Two-dimensional H₂⁺ at a bond length of 0.5 in a trap, odd in z: finding a lower bound with a short, complete proof

An electron moves in the xz plane around two fixed nuclei on the z axis: A, of charge 1, at z = −0.25, and B, of charge 1, at z = 0.25. Its distances are a from A, b from B and r from the origin. A harmonic trap of frequency 0.8 is centred on the origin. E is the lowest level that is odd in z. In atomic units, without the constant Coulomb energy between A and B,
  H = −∇²/2 + V, with V = −1/a − 1/b + 8r²/25.
A large variational calculation gives E ≈ −0.89982 (computed). The task is to prove a lower bound without a basis set.

Use the elliptic coordinates λ = 2(a + b) and μ = 2(a − b), and let p = λ² − μ², so that λ ≥ 1, −1 ≤ μ ≤ 1 and V = (−1 + λ² + μ²)/50 − 8λ/p. The lowest state is unique and has no nodes beyond those that its symmetry forces, so it is χ times a function of λ and μ that is even in μ, where χ = z. As ∇²χ = 0, ∇²(χf) = χΔf, where Δf = ∇²f + 2∇χ·∇f/χ. Then
  |∇λ|² = 16(λ² − 1)/p, |∇μ|² = 16(1 − μ²)/p, ∇λ·∇μ = 0, Δλ = 48λ/p − 32/(λp), Δμ = 32/(μp) − 48μ/p.

The local energy of φ = χ exp(−S) is
  W = Hφ/φ = V + ΔS/2 − |∇S|²/2.
For any state ψ of this form, integration by parts gives ⟨ψ|H − W|ψ⟩ = ∫|∇ψ − ψ∇φ/φ|²/2 ≥ 0, so E ≥ inf W (Barta's inequality). Here S must be finite inside the region. It may have cusps, but no kink across a line, which would add a delta function to W. To be checked by hand, the proof must be short, so allow at most 30 terms in the numerator of W minus a constant, as one fraction in λ and μ. Limits are for ε → 0⁺. Proved bounds are rounded outwards.

A beam search adds simple terms to S one at a time, within that limit, with constants sized from the variational calculation. At each step it keeps up to three forms of S, judged by their gap to the computed E and the length of the numerator, and in all it tries about 220. The steps below retrace the start of the winning form, and show in hindsight that all but the last fall short of the final bound. Each new term is compared with others that are picked afterwards, from those that do clearly worse, or from the best few of those that are too long for the search.

Start with S = αλ, for which
  W = −16α/(λp) − 8α²(λ² − 1)/p + (−1 + λ² + μ²)/50 + 8(3α − 1)λ/p.
A search over simple configurations finds a few that bound inf W from above.
  At λ = 1 + ε, μ = 1 (at B), εW tends to C₁ = 4α − 4, which must not be negative.
  At λ = 5, μ = 1 (on the axis, 1.0 from B), W is W₁ = −8α² + 73α/15 − 7/6.
So inf W ≤ W₁ + 2C₁ = −8α² + 193α/15 − 55/6 = −28751/7200 − (240α − 193)²/7200. Whatever the coefficients, that is at most −3.9.

Some candidates for a term βf, with all the coefficients optimized (computed):
  f | terms in the numerator | best β | inf W
  ln(λ) | 8 | 0.60 | −1.2
  1/(5 + λ + μ) + 1/(5 + λ − μ) | 53 | −3.9 | −2.4
  λ² | 8 | −0.025 | −2.8
Another candidate within the limit, 1/λ, does better at this step. But the winning form has f = ln(λ), for which Δf = 16(2 − 1/λ²)/p, so that S = αλ + β ln(λ) and
  W = −8β(λ² − 1)/(λ²p) − 16β/(λ²p) − 16α/(λp) + 24β/p + (−1 + λ² + μ²)/50 + 8(3α − 1)λ/p − 8(β/λ + α)²(λ² − 1)/p.
A search over simple configurations finds a few that bound inf W from above.
  At λ = 1 + ε, μ = 1 (at B), εW tends to C₁ = 4α + 4β − 4, which must not be negative.
  At λ = 3, μ = 1 (on the axis, 0.50 from B), W is W₁ = −8α² − 16αβ/3 − 8β²/9 + 25α/3 + 17β/9 − 141/50.
So inf W ≤ W₁ + C₁/3 = −8α² − 16αβ/3 − 8β²/9 + 29α/3 + 29β/9 − 623/150 = −8879/7200 − (48α + 16β − 29)²/288. Whatever the coefficients, that is at most −1.23.

Some candidates for a term γf, with all the coefficients optimized (computed):
  f | terms in the numerator | best γ | inf W
  μ²/(2 + μ²) | 32 | −0.043 | −1.19
  ln(5 + λ) | 15 | −3.7 | −0.99
  μ²/λ | 13 | −0.016 | −1.17
  ln(λ² + μ²) | 20 | −0.019 | −1.19
  1/λ² | 11 | −0.090 | −1.11
The winning form has f = ln(5 + λ), for which Δf = (−32/(λ(5 + λ)) + 48λ/(5 + λ) − 16(λ² − 1)/(5 + λ)²)/p, so that S = αλ + β ln(λ) + γ ln(5 + λ).
The winning form has one more term, μ², which raises inf W to about −0.925 (computed). But no short proof is found beyond this step, so stop here.
This step's optimum has α ≈ 0.774, β ≈ 0.837 and γ ≈ −3.66. To leave room to round the coefficients, aim for E ≥ −1. No short proof of that is found, so settle for E ≥ −1.03.

Round the coefficients to fractions one at a time, optimizing the rest again. Repeat with larger denominators, and keep the shortest proof found. With S = 0.775λ + 0.85 ln(λ) − 3.65 ln(5 + λ),
  p(V + 1.03) = −8λ + 1.01λ² + 0.02λ⁴ − 1.01μ² − 0.02μ⁴
  pΔS/2 = −6.8/λ² − 12.4/λ + 13.6 + 18.6λ + 58.4/(λ(5 + λ)) − 87.6λ/(5 + λ) − 29.2/(5 + λ)² + 29.2λ²/(5 + λ)²
  p|∇S|²/2 = 8(0.85/λ + 0.775 − 3.65/(5 + λ))²(λ² − 1)
The variables separate, as p(W + 1.03) = F + G with
  F = −1.02/λ² − 1.86/λ + 12.625 + 0.06λ − 3.795λ² + 0.02λ⁴ + 8.76/(λ(5 + λ)) − 45.26/(5 + λ) − 37.96λ/(5 + λ) + 45.26λ²/(5 + λ) + 77.38/(5 + λ)² − 77.38λ²/(5 + λ)²
  G = −1.01μ² − 0.02μ⁴
Numerically, F is lowest near λ = 1.73, at 1.126, and G near μ = 1.00, at −1.030. As p > 0, it is enough to prove F ≥ 1.1 and G ≥ −1.1.
Clearing the denominators of F,
  N = 200λ²(5 + λ)²(F − 1.1) = −5100 − 2580λ + 25669λ² − 24034λ³ + 5642λ⁴ + 1474λ⁵ − 659λ⁶ + 40λ⁷ + 4λ⁸
Put λ = 1 + v, with v ≥ 0. Then
  N = 456 + 2952v − 6774v² + 1718v³ + 4807v⁴ − 1416v⁵ − 267v⁶ + 72v⁷ + 4v⁸
Rounding each coefficient down gives N ≥ Q, where
  Q = 456 + 2950v − 6780v² + 1710v³ + 4800v⁴ − 1420v⁵ − 267v⁶ + 72v⁷ + 4v⁸
    Its terms come closest to cancelling near v = 3.4, so try simple squares, including some that are small there, and choose among them by linear programming:
    = 300v²(3 − 4v + v²)² + (7 − 9v + 2v²)²(71 + 664v)/8 + v⁴(21 + 25v + v²)(7 − 2v)² + 169/8 + 5v/4 + 85v²/8 + 365v³/2 + 247v⁴/2 + 11v⁵
Clearing the denominators of G,
  M = 100(1.1 + G) = 110 − 101μ² − 2μ⁴
Using the symmetry, take 0 ≤ μ ≤ 1. Then
  M = (1 − μ²)(103 + 2μ²) + 7
In the final forms, every term is a product of squares and of factors that are nonnegative in the allowed ranges, so W ≥ −1.03 everywhere, and E ≥ −1.03.